Sums of squares for a spin-½ chain with XYY, YYX, XZ, ZX and X terms

Each site n ∈ ℤ has a spin ½, with Pauli matrices Xₙ, Yₙ, Zₙ, and

H = Σₙ [XₙYₙ₊₁Yₙ₊₂ + YₙYₙ₊₁Xₙ₊₂ − 0.5 (XₙZₙ₊₁ + ZₙXₙ₊₁) − Xₙ].

Bound the ground-state energy per site, e, by writing H as a constant plus squares.

Bounds are rounded outwards (lower ones down, upper ones up). Gaps come from the printed numbers.

Term by term, e ≥ −4. Anticommuting terms do better, with a term shared among its translates where that helps: (X₁Y₂Y₃ − 0.5X₁Z₂ − X₂)² = 2.25 and (0.5Y₁Y₂X₃ + 0.5Y₂Y₃X₄ − 0.5Z₃X₄)² = 0.75, so e ≥ −1.5 − √0.75 ≥ −2.367.

A square A†A has a nonnegative mean, and a Pauli string's lies in [−1, 1]. Write ≃ for equality once summed over translates.
A = 9 − 6X₂ − 4iY₂X₃ + 5Y₁Y₂X₃ + 6Y₂Y₃X₄ has A†A = 194 − 108X₂ − 48Z₂X₃ − 48Z₃X₄ + 90Y₁Y₂X₃ + 108Y₂Y₃X₄ ≃ 194 − 108X₁ − 96Z₁X₂ + 198Y₁Y₂X₃.
B = 8 − 5X₃ − 2iY₄ − 4iX₂Y₃ + 6X₁Y₂Y₃ + 4X₂Y₃Y₄ has B†B = 161 − 80X₃ − 48X₁Z₂ − 40X₂Z₃ + 96X₁Y₂Y₃ + 80X₂Y₃Y₄ ≃ 161 − 80X₁ − 88X₁Z₂ + 176X₁Y₂Y₃.
The summand of H is then ≃ 0.00505 A†A + 0.00568 B†B − 1.89418 − 0.0002 X₁ − 0.00016 X₁Z₂ − 0.0152 Z₁X₂ + 0.00032 X₁Y₂Y₃ + 0.0001 Y₁Y₂X₃, so e ≥ −1.91016, after subtracting the sizes of the leftover strings.

Matrix-product states of bond dimension χ give e ≤ −1.646 (χ = 2), −1.696 (χ = 4) and −1.697 (χ = 8 to 32). From its unrounded means, the best has ⟨A†A⟩ = 20 and ⟨B†B⟩ = 17.4. With their weights these contribute 0.101 + 0.099 = 0.200 to its excess of about 0.213 over −1.91016, and the leftover strings the rest. The best product state found has −1.504, which puts the correlation energy at about 0.193. Gaps to −1.697 below are fractions of that.

A semidefinite program finds the best squares built from all strings, of limited length, in a window of sites, with leftover terms of H bounded by their size:

most factors | most sites spanned | window | strings | e ≥ | gap | time
1 | 1 | 4 | 13 | −3.372 | 868% | 0.02 s
1 | 1 | 12 | 37 | −3.368 | 866% | 0.03 s
2 | 2 | 4 | 40 | −1.859 | 84% | 0.04 s
2 | 2 | 10 | 112 | −1.817 | 62% | 0.4 s
2 | 3 | 6 | 100 | −1.737 | 21% | 0.3 s
3 | 3 | 4 | 112 | −1.810 | 59% | 0.2 s
3 | 3 | 6 | 208 | −1.712 | 7.8% | 3 s
2 | 3 | 10 | 184 | −1.726 | 15% | 2 s

So −1.712 ≤ e ≤ −1.697. The lower bound comes from the row (3, 3, 6), by a separate certificate that is not printed. The row (2, 3, 6) falls from −1.737 to −1.771 when the squares may not use Yₙ anywhere, −1.753 without XₙYₙ₊₁, −1.753 without YₙXₙ₊₁, −1.750 without Zₙ, −1.749 without Xₙ, −1.744 without YₙYₙ₊₁, −1.743 without XₙZₙ₊₁ and −1.743 without ZₙXₙ₊₁. Other strings, which it uses no more than these, were not tested.

uncertified mean | best row's optimum | trial state
XₙYₙ₊₁Yₙ₊₂ | −0.407 | −0.383
YₙYₙ₊₁Xₙ₊₂ | −0.407 | −0.383
XₙZₙ₊₁ | 0.219 | 0.207
ZₙXₙ₊₁ | 0.219 | 0.207
Xₙ | 0.680 | 0.726